Exactly solvable pieces for the spin-1/2 Heisenberg model on the face-centred cubic lattice

Spins 1/2 sit on the infinite face-centred cubic lattice. Its 3D cell has one site (A), and A(1,0,0) is A shifted by (1,0,0) cells. Each cell's six bonds are equivalent, with J = 1: A–A(1,0,0), A–A(0,1,0), A–A(0,0,1), A–A(1,−1,0), A–A(1,0,1), A–A(0,1,1).
H = Σ J Sᵢ·Sⱼ counts each bond once, with ħ = 1. Bound the ground-state energy per site, e.

Decimal bounds are rounded outwards (lower ones down, upper ones up). Gaps and percentages come from the printed numbers.

Let c be the mean of ⟨S·S⟩ over the bonds. There are 6 bonds per site, so e = 6c. An operator inequality on a small piece, averaged over its symmetry copies, constrains c in any state. Minimizing e under such constraints gives a lower bound. A piece's sites are numbered as listed, and a sum of spins shares its letter with its quantum number.

Single bonds allow −3/4 ≤ c ≤ 1/4, so e ≥ −9/2, with the optimum c = −3/4.

Stars.
(a) On the twelve-arm star {A, A(1,0,0), A(−1,0,0), A(0,1,0), A(0,−1,0), A(0,0,1), A(0,0,−1), A(1,−1,0), A(−1,1,0), A(1,0,1), A(−1,0,−1), A(0,1,1), A(0,−1,−1)}, K = S₂+…+S₁₃ and T = S₁+K give S₁·K = (1/2)T(T+1) − (1/2)K(K+1) − 3/8, with minimum −7/2 at (K, T) = (6, 11/2) (next −3 at (5, 9/2), then −5/2 at (4, 7/2)). Its twelve bonds give 12c ≥ −7/2, which the last optimum's −9 violates.
By (a), e = (1/2)(12c) ≥ −7/4, now at c = −7/24.

Simplices.
(b) On the triangle {A, A(1,0,0), A(0,0,−1)}, T = S₁+S₂+S₃ gives S₁·S₂ + S₁·S₃ + S₂·S₃ = (1/2)T(T+1) − 9/8, with minimum −3/4 at T = 1/2 (next 3/4 at 3/2). Its three bonds give 3c ≥ −3/4, which the last optimum's −7/8 violates.
By (b), e = 2(3c) ≥ −3/2, now at c = −1/4.

Complete multipartite pieces.
(c) On the square pyramid {A(1,0,0), A, A(1,1,1), A(0,1,0), A(1,0,1)}, K = S₂+S₃, L = S₄+S₅ and T = S₁+K+L give S₁·K + S₁·L + K·L = (1/2)T(T+1) − (1/2)L(L+1) − (1/2)K(K+1) − 3/8, with minimum −2 at (K, L, T) = (1, 1, 1/2) (next −1 at (0, 1, 1/2)), up to swapping like groups of sites. Its eight bonds give 8c ≥ −2, which the last optimum's −2 just meets.
They gain nothing, as c = −1/4 still satisfies the one inequality kept for these pieces.

Pieces with weighted inner bonds.
(d) On the 6-site piece {A, A(1,0,0), A(0,1,0), A(0,0,−1), A(1,−1,0), A(1,0,1)}, K = S₁+S₂, L = S₃+S₄+S₅+S₆ and T = K+L give K·L + 3S₁·S₂ = (1/2)T(T+1) − (1/2)L(L+1) + K(K+1) − 9/4, with minimum −9/4 at (K, L, T) = (0, 0, 0), (0, 1, 1), (0, 2, 2) and (1, 2, 1) (next −5/4 at (1, 1, 0)). Its nine bonds, counted with their weights, give 11c ≥ −9/4, which the last optimum's −11/4 violates.
By (d), e = (6/11)(11c) ≥ −27/22, now at c = −9/44.

Trial states give upper bounds.
Put A up, reversing with each step along the second or third axis. Then 4 of 6 bonds are antiparallel, so c = −1/12 and e ≤ −1/2 = −0.5.
On each antiparallel bond, with i up and j down, now apply exp(−2iθ SˣᵢSʸⱼ), and write s = sin θ, u = cos θ. These gates commute, and a partner of spin S shortens a site's mean spin by u^(2S). Summing 2S over a site's partners gives m = 8. With g = uᵐ⁻¹, a gated bond's ⟨S·S⟩ is multiplied by gᵢgⱼ + s(gᵢ + gⱼ), and any other's by u^(2S) for each partner that its ends don't share:
  c = (1/12)u⁸ − (1/6)u¹⁴ − (1/3)su⁷
At s = 0.18, c ≈ −0.11277 and e ≤ −0.6766.
Or isolate the octahedron {A, A(1,1,1), A(1,0,0), A(0,1,1), A(0,1,0), A(1,0,1)}, repeated by (2,−1,0), (1,0,2) and (1,−2,0). Rotation-averaged ground states make all other bonds vanish. On {A, A(1,1,1), A(1,0,0), A(0,1,1), A(0,1,0), A(1,0,1)}, K = S₁+S₂, L = S₃+S₄, M = S₅+S₆ and T = K+L+M give K·L + K·M + L·M = (1/2)T(T+1) − (1/2)M(M+1) − (1/2)L(L+1) − (1/2)K(K+1), with minimum −3 at (K, L, M, T) = (1, 1, 1, 0). So e ≤ (−3)/6 = −1/2 = −0.5.

Each row keeps the pieces above it, except in the last column. Gaps run from the exact fractions above to the −0.6766 of the gated state, relative to its magnitude.
pieces added | inequalities kept for these pieces (the strongest for each left side) | e ≥ | gap | e ≥ from these and single bonds
single bonds | 2 | −4.5000 | 565% | −4.5000
stars | 1 | −1.7500 | 159% | −1.7500
simplices | 1 | −1.5000 | 122% | −1.5000
complete multipartite pieces | 1 | −1.5000 | 122% | −1.5000
pieces with weighted inner bonds | 2 | −1.2273 | 81% | −1.2273
The last column also rests on:
  for complete multipartite pieces, e = (3/4)(8c) ≥ −3/2
Of the inequalities kept in all rows together, one isn't printed above, as no bound in the table needs it.

So −1.2273 ≤ e ≤ −0.6766.